Handy–Bessis bounds for the well exp(2x) + 0.1 exp(−3x)

A particle on the whole line has H = p² + V, with V = exp(2x) + 0.1 exp(−3x) and ħ = 2m = 1. Bound the lowest level, E₀.

Bounds, including derived ones, are rounded outwards (lower ones down, upper ones up). Widths and widening factors come from the printed numbers.

In z = eˣ the potential is z² + 0.1z⁻³, and a prime is d/dx = z d/dz. The lowest state has no node, so μₜ = ∫zᵗψ dx are the moments of a positive measure. For a test function h, (H − E)h = R with
  R = −h″ + (z² + 0.1z⁻³ − E)h.
At E = E₀, ∫Rψ dx = 0. Taking h = zᵗ for any integer t gives
  μₜ₊₂ − [t² + E]μₜ + 0.1μₜ₋₃ = 0
With μ₀ = 1, in terms of E, μ₁, μ₋₁, μ₂ and μ₋₂,
  μ₋₃ = 10E − 10μ₂
  μ₋₄ = −10μ₁ + 10μ₋₁ + 10Eμ₋₁
  μ₃ = μ₁ + Eμ₁ − 0.1μ₋₂
  μ₋₅ = −10 + 40μ₋₂ + 10Eμ₋₂

Their Hankel matrix must be positive, also when weighted by z. Where that fails, some h has R > 0, which the integral above forbids at E₀. At E = 1.6,
  h = z³ + 200z² − 1300z + 3300 − 1000z⁻¹ + 100z⁻²
  h″ = 9z³ + 800z² − 1300z − 1000z⁻¹ + 400z⁻²
  R = z⁵ + 200z⁴ − 1310.6z³ + 2180z² + 2380z − 5179.9 + 2620z⁻¹ − 690z⁻² + 330z⁻³ − 100z⁻⁴ + 10z⁻⁵
R is positive for z > 0, with minimum 88 at z ≈ 0.667. As h > 0 too, the local energy E + R/h exceeds E, and E₀ > 1.6 (Barta).
At E = 4,
  h = z⁴ + 2000z³ − 22000z² + 91000z − 138000 + 49000z⁻¹ − 6400z⁻² + 300z⁻³
  h″ = 16z⁴ + 18000z³ − 88000z² + 91000z + 49000z⁻¹ − 25600z⁻² + 2700z⁻³
  R = z⁶ + 2000z⁵ − 22020z⁴ + 65000z³ + 38000z² − 405999.9z + 545800 − 246900z⁻¹ + 60300z⁻² − 17700z⁻³ + 4900z⁻⁴ − 640z⁻⁵ + 30z⁻⁶
R is positive for z > 0, with minimum 1800 at z ≈ 1.67. Here h changes sign at z ≈ 0.217 and 2.35. Kept only where h < 0, so that hR < 0, the test function is a trial state of energy below E, so E₀ < 4.
The table has the best bounds found as more moments are used, each with an exactly checked h. Diagonalization guides the search for E. The interval's width is relative to the first excitation energy, E₁ − E₀ ≈ 4.13.

moments | matrix size | E₀ | width | seconds
z⁻³ to z³ | 4 | ≥ 0.7 | — | 0.03
z⁻⁴ to z⁴ | 5 | ≥ 1.0 | — | 0.03
z⁻⁵ to z⁵ | 6 | ≥ 1.8 | — | 0.04
z⁻⁶ to z⁶ | 7 | [2.15, 3.7] | 0.38 | 0.06
z⁻⁷ to z⁷ | 8 | [2.40, 2.92] | 0.13 | 0.06
z⁻⁸ to z⁸ | 9 | [2.54, 2.78] | 0.058 | 0.07
z⁻¹⁰ to z¹⁰ | 11 | [2.604, 2.651] | 0.011 | 0.1
z⁻¹² to z¹² | 13 | [2.6157, 2.624] | 0.0020 | 0.2
z⁻¹⁴ to z¹⁴ | 15 | [2.61758, 2.6192] | 3.9×10⁻⁴ | 0.3
z⁻¹⁶ to z¹⁶ | 17 | [2.61795, 2.61833] | 9.2×10⁻⁵ | 0.4

With moments from z⁻⁸ to z⁸: leaving out the matrix weighted by z widens the interval to [2.17, 19.3], by a factor of 71.

E₀ is concave in the coefficient of z⁻³ in V, with slope ⟨z⁻³⟩. The same method gives E₀ ≥ 2.55307 at 0.09 and E₀ ≥ 2.67841 at 0.11. The chords to E₀ ≤ 2.61833 at 0.1 put ⟨z⁻³⟩ in [6.00, 6.53], and diagonalization gives 6.25.